Cutting a 12-site piece of the triangular lattice into fragments: lower bounds in the Hubbard model

The sites, with one orbital each, lie on a triangular grid:

 1   2   3       4   5
       6   7   8   9  10
                11  12

The 19 nearest-neighbour bonds are 1–2–3, 4–5, 6–7–8–9–10, 11–12, 2–6, 3–6, 3–7, 4–8, 4–9, 5–9, 5–10, 8–11, 9–11, 9–12 and 10–12. The Hamiltonian is H = −t Σ hᵢⱼ + U Σ nᵢ↑nᵢ↓, where hᵢⱼ = Σσ (c†ᵢσ cⱼσ + h.c.) hops along a bond. Here t = 1 and U = 2, so energies are in units of t.

We bound E₀, the lowest energy of this finite lattice model with 10 electrons, using interacting pieces of at most four sites.

Bounds are rounded outwards (lower ones down, upper ones up), unless marked “about”. Gaps and percentages come from the printed numbers.

From above, the best determinant found, which breaks spin symmetry with |n↑ − n↓| up to 0.30, gives −14.180 and a Lanczos vector of spin 0 over 627,264 determinants gives E₀ ≤ −14.826, with a hopping energy of −17.8. For a lower bound, put xᵢ = nᵢ − 1 and qᵢ = xᵢ²/2. Since Σxᵢ = −2, the on-site terms equal 2Σqᵢ − 2, and any multiple μ(Σxᵢ + 2) can be subtracted. If H is cut into pieces, E₀ is at least the sum of their lowest eigenvalues, each taken over all electron numbers N and spins S (Anderson's bound).

Start with the bonds. Each term is shared equally among those of the 19 pieces that contain it. Here μ = −3, which leaves a constant of 4. Like pieces share a row.

piece | how many | N, S | energy ≥
−h₁₂ + 2q₁ + (2/3)q₂ + 3x₁ + x₂ | 1 | 0, 0 | −2.667
−h₂₃ + (2/3)(q₂ + q₃) + x₂ + x₃ | 9 | 2, 0 | −1.695
−h₄₈ + (2/3)q₄ + (1/2)q₈ + x₄ + (3/4)x₈ | 3 | 2, 0 | −1.742
−h₄₉ + (2/3)q₄ + (1/3)q₉ + x₄ + (1/2)x₉ | 5 | 2, 0 | −1.814
−h₈₉ + (1/2)q₈ + (1/3)q₉ + (3/4)x₈ + (1/2)x₉ | 1 | 2, 0 | −1.816

So E₀ ≥ 4 − 2.667 − 9×1.695 − 3×1.742 − 5×1.814 − 1.816 = −30.034. The pieces' ground states disagree: ⟨q₂⟩ is 0.209 in {2, 3} but 0.500 in {1, 2} (the symmetry-averaged trial state has 0.183). Moving a little of a term to the piece where it contributes the higher energy raises the sum.

The next table tunes the shares, then adds a free-electron piece that spans the whole graph (its minimum is −Σ|one-electron levels|), and then lets overlapping pieces trade terms Sᵢ·Sⱼ, xᵢxⱼ and longer hops that cancel in the sum. Each entry has its own tuned μ. A linking piece is a bond that those rings miss, with its neighbours if that makes at most six.

pieces | how many | sites in each | equal | tuned | free piece | trades | gap/hopping energy | seconds
bonds | 19 | 2 | −29.99 | −29.58 | −17.47 | −17.47 | 15% | 1.2
connected triples | 32 | 3 | −23.10 | −20.97 | −16.98 | −16.27 | 8.1% | 5.2
connected sets of four | 47 | 4 | −20.99 | −16.37 | −15.92 | −15.57 | 4.2% | 22
fused triangles (joined in pairs where they share a bond) with linking pieces | 9 | 2–4 | −18.11 | −16.99 | −15.95 | −15.88 | 5.9% | 1.9

For the connected sets of four, the three steps remove 75%, 7% and 6% of the equal shares' gap. Without the free piece, the tuned bonds and connected triples do worse than simply dropping U, which gives about −18.43.

Here is a whole certificate on the fused triangles with linking pieces, with the shares from the column “free piece” rounded. Here μ = −0.4, which leaves a constant of −1.2. One piece is left with no terms. Copies are images under the symmetries of H. A piece's slack is its mean in the symmetry-averaged trial state less its bound.

piece | copies | N, S | energy ≥ | slack
−h₁₂ − 0.5(h₂₃ + h₂₆) − 0.15h₃₆ + 2q₁ + 2.15q₂ + 0.35(q₃ + q₆) + 0.4(x₁ + x₂) | 1 | 3, 1/2 | −1.666 | 0.055
−0.25(h₂₃ + h₂₆) − 0.65h₃₆ − 0.5(h₃₇ + h₆₇) − 0.15q₂ + 1.65(q₃ + q₆) + 2q₇ + 0.6(x₃ + x₆) + 0.25x₇ | 1 | 4, 0 | −1.630 | 0.146
−0.25h₄₅ − 0.3h₄₈ − 0.1(h₄₉ + h₅₉) − 0.15h₈₉ + 1.1q₄ + 0.75q₈ + 0.25q₉ + 0.1x₄ + 0.05x₅ + 0.15x₈ | 2 | 4, 0 | −0.556 | 0.134
−0.65h₄₅ − 0.35h₄₉ − 0.2h₅₉ − 0.6h₅,₁₀ − 0.3h₉,₁₀ + 0.85q₄ + 1.95q₅ + 0.6q₉ + 0.5q₁₀ + 0.2(x₄ + x₁₀) + 0.25x₅ | 2 | 4, 0 | −1.403 | 0.155
−0.05(h₄₈ + h₄₉ + h₈₉ + h₈,₁₁ + h₉,₁₁) + 0.05(q₄ + q₉ + q₁₁) + 0.5q₈ + 0.05x₈ | 1 | 3, 1/2 | −0.137 | 0.059
−0.15(h₅₉ + h₉,₁₂) − 0.2(h₅,₁₀ + h₁₀,₁₂) − 0.1h₉,₁₀ + 0.05(q₅ + q₁₂) + 0.25q₉ + q₁₀ + 0.05x₁₀ | 1 | 4, 0 | −0.510 | 0.068
−0.25(h₂₃ + h₂₆) − 0.2(h₃₆ + h₅,₁₀ + h₁₀,₁₂) − 0.5(h₃₇ + h₄₉ + h₆₇ + h₉,₁₁) − 0.1(h₄₅ + h₁₁,₁₂) − 0.65(h₄₈ + h₈₉ + h₈,₁₁) − 0.55(h₅₉ + h₉,₁₂) − h₇₈ − 0.3h₉,₁₀ − 0.2(x₃ + x₆) + 0.1(x₄ + x₅ + x₁₁ + x₁₂) + 0.15x₇ + 0.05x₈ + 0.4x₉ − 0.05x₁₀ | 1 | free | −6.977 | 0.305

So E₀ ≥ −1.2 − 1.666 − 1.630 − 2×0.556 − 2×1.403 − 0.137 − 0.510 − 6.977 = −16.038. The slacks of all copies add up to 1.211, which is this certificate's gap up to rounding, and 26% of that lies in the piece on {4, 5, 9, 10} and its image. The best entry in the table of all the cuts gives −15.57 ≤ E₀ ≤ −14.826.